The Ising ferromagnet in a field on a three-dimensional net with coordination 4, 5 and 6, from its Lee–Yang zeros

The infinite net has sites A, B, C and D in each cell (r₁,r₂,r₃). The bonds are A–B, A–B(−1,1,0), A–C(0,1,0), A–C(0,1,−1), A–D, A–D(0,0,−1), B–C, B–D(1,0,0), C–D, C–D(1,−1,0) and their translates, where a bare letter means cell 0. Relative to all spins up, each bond of unlike spins has weight u = e^(−2βJ) = 2/3, and each down spin z = e^(−2βh) = 1/2. Bound p = lim (ln Z)/N per site.

Bounds, including that on the zeros' angle, are rounded outwards (lower ones down, upper ones up). Gaps come from the printed numbers.

By Lee and Yang all zeros lie at z = e^(iθ), so p is the mean of g(x) = ½ ln(1/4 + (1/2)x) over x = 2 − 2cos θ in [0, 4], and g's derivatives alternate in sign. The cluster expansion p = Σ bₖzᵏ gives cₖ = ⟨cos kθ⟩ = −k bₖ, and then ⟨x⟩ = 2 − 2c₁, ⟨x²⟩ = 6 − 8c₁ + 2c₂, and so on.

A cell has one site of coordination 4, two sites of coordination 5 and one site of coordination 6, ten bonds, no triangles and five four-rings. Expanding the density of down spins on Weitz's tree of self-avoiding walks gives, per cell of four sites:
4b₁ = u⁴ + 2u⁵ + u⁶, so c₁ = −100/729
4b₂ = 2u⁷ + (7/2)u⁸ + 2u⁹ − 5u¹⁰ − 4u¹¹ − (1/2)u¹², so c₂ ≈ −0.08442
4b₃ = 6u¹⁰ + 16u¹¹ − (2/3)u¹² − 36u¹³ − 26u¹⁴ + (44/3)u¹⁵ + 21u¹⁶ + 6u¹⁷ + (1/3)u¹⁸, so c₃ ≈ −0.06122
4b₄ = 6u¹² + 26u¹³ + 60u¹⁴ − 42u¹⁵ − (929/4)u¹⁶ − 118u¹⁷ + 221u¹⁸ + 262u¹⁹ + (3/2)u²⁰ − 120u²¹ − 57u²² − 8u²³ − (1/4)u²⁴, so c₄ ≈ −0.05187
4b₅ = 8u¹⁴ + 38u¹⁵ + 135u¹⁶ + 182u¹⁷ − 425u¹⁸ − 1342u¹⁹ − (1759/5)u²⁰ + 2250u²¹ + 2225u²² − 898u²³ − 2316u²⁴ − (3668/5)u²⁵ + 604u²⁶ + 494u²⁷ + 121u²⁸ + 10u²⁹ + (1/5)u³⁰, so c₅ ≈ −0.04209
The next cₖ are about −0.0355, −0.0298, −0.0251, −0.0210.

For k = 0, 1, …, the moments mₖ = ⟨xᵏ⟩ begin 1, 1658/729, 3682118/531441, then about 23.2246, 81.5118, 293.909. The means of (4 − x)xᵏ begin 1258/729, 1152610/531441, then about 4.48958, 11.3867, 32.1381. These means, and the rules and series below, use the unrounded cₖ.

A Gauss, Radau or Lobatto rule replaces the spectrum by a few weighted nodes with the same moments up to order K, fixing none, one or both ends of x's range as nodes. The others are the roots of a polynomial that is orthogonal under the weight which vanishes at those ends. The rule integrates a Hermite interpolant of g, whose remainder has one sign, so rules with a node at 0 give lower bounds and the others upper bounds.
K = 1: Lobatto gives (629/1458) g(0) + (829/1458) g(4) ≈ −0.2990 + 0.2305, so p ≥ −0.069.
   Gauss gives g(1658/729), so p ≤ 0.164.
K = 2: Radau gives 0.2534 g(0) + 0.7466 g(3.046) ≈ −0.176 + 0.214, so p ≥ 0.038.
   Radau gives 0.62907 g(1.2568) + 0.3709 g(4) ≈ −0.0408 + 0.1504, so p ≤ 0.110.
K = 3: Lobatto gives 0.1695 g(0) + 0.5429 g(2.070) + 0.2876 g(4) ≈ −0.1175 + 0.0681 + 0.1166, so p ≥ 0.067.
   Gauss, from the roots of x² − 4.2524x + 2.7428, gives 0.4444 g(0.7928) + 0.5556 g(3.460) ≈ −0.097 + 0.190, so p ≤ 0.093.
K = 4: Radau, from the roots of x² − 5.08158x + 5.26893, gives 0.121504 g(0) + 0.419845 g(1.4514) + 0.458651 g(3.6301) ≈ −0.0842 − 0.0052 + 0.1663, so p ≥ 0.0769.
   Radau, from the roots of x² − 3.2568x + 1.4915, gives 0.3365 g(0.5513) + 0.43659 g(2.7055) + 0.2269 g(4) ≈ −0.1082 + 0.1030 + 0.0920, so p ≤ 0.0868.

Gaps are relative to the last row's midpoint, p ≈ 0.0829.
K | p ≥ | p ≤ | gap/p
5 | 0.0804 | 0.0845 | 4.9%
6 | 0.0819 | 0.0836 | 2.1%
7 | 0.08247 | 0.08320 | 0.88%
8 | 0.08272 | 0.08304 | 0.39%
9 | 0.08282 | 0.08297 | 0.18%
These rules and 9 exact moments took 6 s. Up to K = 1 the lower rules don't beat the trivial p ≥ 0. The cluster expansion begins with about 0.06859 + 0.01055 + 0.002551 + 0.0008105 ≈ 0.08250. Over a range of z, until the bounds grow wide, K = 8 gives:
z | p ≥ | p ≤
1/10 | 0.014161 | 0.014162
1/4 | 0.037310 | 0.037312
1/2 | 0.08272 | 0.08304
3/4 | 0.1371 | 0.1465

The magnetization is M = ⟨(3/4)/(1/4 + (1/2)x)⟩. That function's derivatives have the opposite signs, so the K = 9 rules swap sides and give 0.7932 ≤ M ≤ 0.7959. The lowest node of the upper rule for p, x = 0.185, proves that zeros come within 0.434 radians of z = 1.